Casimir bounds for V₇ as a 7-site fragment of the face-centred cubic lattice

All 7 sites are V⁴⁺ (s = 1/2). H = Σ J Sᵢ·Sⱼ over 10 bonds (model values, cm⁻¹):
J = 60 on 2–5, 4–5
J = 20 on 1–2, 2–4, 2–6, 3–4, 4–7, 5–6, 5–7, 6–7
Bound E₀, the lowest of its 128 energies, by splitting H into solvable pieces.

Bounds are rounded outwards (lower ones down, upper ones up). Gaps, the slack and its shares come from the printed numbers.

If H is a sum of pieces, E₀ is at least the sum of their lowest eigenvalues. S(A) sums the spins on the sites A, so S(A)² = Σ s(s+1) + 2Σ Sᵢ·Sⱼ. Two such spins of sizes a and b, coupled to c (written a ⊗ b → c), have S(A)·S(B) = [c(c+1) − a(a+1) − b(b+1)]/2. Images are under (1 3)(2 4)(6 7).

Minimizing each bond, E₀ ≥ −8×20×(1/2)×(1/2 + 1) − 2×60×(1/2)×(1/2 + 1) = −210. That would need S₂·S(1,4,5,6) = −4×0.75 = −3, below its minimum −1.5.

A star is a site with some of its neighbours. A linear program shares the couplings among stars:
  10 S₂·S(1,4,5,6) ≥ −10×(1/2)×(2 + 1) = −15; likewise S₄·S(2,3,5,7)
  10 S₂·S(1,5,6) ≥ −10×(1/2)×(3/2 + 1) = −12.5; likewise S₄·S(3,5,7)
  20 S₅·S(2,4,6) ≥ −20×(1/2)×(3/2 + 1) = −25; likewise S₅·S(2,4,7)
  20 S₆·S₇ ≥ −20×(1/2)×(1/2 + 1) = −15
Pairs in several pieces get their full J: 2×10 = 20 on 1–2, 2–4, 2–6; 2×20 + 2×10 = 60 on 2–5 (and pairs equivalent by symmetry). So E₀ ≥ −2×15 − 2×12.5 − 2×25 − 15 = −120. No weights do better: ⟨Sᵢ·Sⱼ⟩ = −0.5 on 1–2, 2–5, 3–4, 4–5; −0.25 on 2–4, 2–6, 4–7, 5–6, 5–7; −0.75 on 6–7 obeys all such inequalities at this energy. But it makes S(2,4,5)² = 2.25 + 2×(−0.25 − 2×0.5) = −0.25, below its minimum 0.75.

Adding triangles:
  20 S₂·S(1,5,6) ≥ −20×(1/2)×(3/2 + 1) = −25; likewise S₄·S(3,5,7)
  10 S(2,4,5)² ≥ 10×(1/2)×(3/2) = 7.5
  20 S₅·S(2,4) ≥ −20×(1/2)×(1 + 1) = −20
  10 S(5,6,7)² ≥ 10×(1/2)×(3/2) = 7.5
Pairs in several pieces get their full J: 3×20 = 60 on 2–5 (and pairs equivalent by symmetry). Subtract the squares' s(s+1) terms, 60×0.75 = 45. So E₀ ≥ −2×25 + 7.5 − 20 + 7.5 − 45 = −100. Bicliques such as S(2,7)·S(4,5,6) gain nothing.

S(A)², S(B)² and S(A)·S(B) commute, so mixed pieces are solvable too, bonded or not:
  (10/3) S(1…7)² ≥ (10/3)×(1/2)×(3/2) = 5/2
  −(20/3) S(1,3)·S(5,6,7) + (5/3) S(1,3)² + (10/3) S(5,6,7)² is least at 1 ⊗ 1/2 → 3/2: −(20/3)×(1/2) + (5/3)×2 + (10/3)×(3/4) = 5/2
  (10/3) S(2,4,5,6,7)² ≥ (10/3)×(1/2)×(3/2) = 5/2
  −(20/3) S₁·S(3,4,5) + (20/3) S(3,4,5)² is least at 1/2 ⊗ 1/2 → 1: −(20/3)×(1/4) + (20/3)×(3/4) = 10/3 [2 images]
  −(40/3) S₂·S(4,7) + (10/3) S(4,7)² is least at 1/2 ⊗ 1 → 3/2: −(40/3)×(1/2) + (10/3)×2 = 0 [2 images]
  (50/3) S(2,4,5)² ≥ (50/3)×(1/2)×(3/2) = 25/2
  −(20/3) S₅·S(1,3) + (5/3) S(1,3)² is least at 1/2 ⊗ 1 → 3/2: −(20/3)×(1/2) + (5/3)×2 = 0
Pairs in several pieces get their full J: 40/3 + 20/3 = 20 on 1–2; 20/3 + 2×10/3 − 2×20/3 = 0 on 1–3; 20/3 − 20/3 = 0 on 1–4, 1–6, 1–7; 40/3 + 20/3 − 3×20/3 = 0 on 1–5; 100/3 + 2×20/3 − 2×40/3 = 20 on 2–4; 100/3 + 40/3 + 2×20/3 = 60 on 2–5; 3×20/3 = 20 on 2–6, 5–6, 6–7; 2×20/3 − 40/3 = 0 on 2–7 (and pairs equivalent by symmetry). Subtract the squares' s(s+1) terms, 160×(3/4) = 120. So E₀ ≥ 5/2 + 5/2 + 5/2 + 2×10/3 + 25/2 − 120 = −280/3.

Any state's mean energy bounds E₀ from above. A collinear state with 2, 4, 6 down frustrates 2–4, 2–6, 5–7 and gives −2×15 − 5×5 + 3×5 = −40. In a coupled state Sᵢ acts as gᵢS(A) (projection theorem), with g = 1 at first. Joining A to B adds the energy K times the product S(A)·S(B), where K = Σ J gᵢgⱼ over the bonds between them:
  Align S(1,3) to 1: g = 1/2.
  Align S(2,4) to 1: g = 1/2, inner bonds 20×0.25 = 5.
  S(2,4) with S₅, 1 ⊗ 1/2 → 1/2: product (0.75 − 2 − 0.75)/2 = −1, K = 2×60×(1/2) = 60, energy −60; g scales by (2 − 1)/0.75 = 4/3 and −1/3.
  S₆ with S₇, 1/2 ⊗ 1/2 → 0: product (0 − 0.75 − 0.75)/2 = −0.75, K = 20, energy −15.
  S(1,3) with S(2,4,5), 1 ⊗ 1/2 → 1/2: product (0.75 − 2 − 0.75)/2 = −1, K = 2×20×(1/2)×(2/3) = 40/3, energy −40/3.
So E₀ ≤ 5 − 60 − 15 − 40/3 = −250/3, with S = 1/2 carried by S(1…5).

method | certified E₀ | relative gap to −87.677
10 bonds | ≥ −210.000 | 140%
+ 41 stars | ≥ −120.000 | 37%
+ 4 triangles | ≥ −100.000 | 14%
+ 7 bicliques | ≥ −100.000 | 14%
9 pieces as above | ≥ −93.334 | 6.5%
best mixed pieces found (<0.1 s) | ≥ −93.204 | 6.3%
SDP, ⟨O†O⟩ ≥ 0 for O linear in the spins (12 moments, <0.1 s) | ≥ −131.031 | 49%
SDP, O quadratic (69 moments, <0.1 s) | ≥ −87.795 | 0.13%
collinear | ≤ −40.000 | 54%
coupled | ≤ −83.333 | 5.0%
diagonalization (blocks ≤ 14, <0.1 s) | −87.678 to −87.677 | 0

Uncertified ⟨Sᵢ·Sⱼ⟩, averaged over images, in the ground state (coupled state in brackets): −0.441 (−0.333) on 1–2, 0.178 (0.250) on 2–4, −0.457 (−0.500) on 2–5, −0.096 (0.000) on 2–6, −0.014 (0.000) on 5–6, −0.716 (−0.750) on 6–7. The last split's slack, −87.677 + 93.334 = 5.657, divides among its pieces by how far their means in that state (from unrounded correlations) exceed their minima:
piece | mean | minimum | share with images
−(20/3) S₁·S(3,4,5) + (20/3) S(3,4,5)² | 4.38 | 10/3 | 37%
−(40/3) S₂·S(4,7) + (10/3) S(4,7)² | 0.76 | 0 | 27%
−(20/3) S(1,3)·S(5,6,7) + (5/3) S(1,3)² + (10/3) S(5,6,7)² | 3.41 | 2.5 | 16%
−(20/3) S₅·S(1,3) + (5/3) S(1,3)² | 0.60 | 0 | 11%
(50/3) S(2,4,5)² | 12.95 | 12.5 | 8%
(10/3) S(2,4,5,6,7)² | 2.572 | 2.5 | 1%
(10/3) S(1…7)² | 2.5 | 2.5 | 0%

Diagonalization finds S = 1/2 for the ground state. It puts other total spins, led by 3/2, above −69.184, so at least 18.493 cm⁻¹ higher.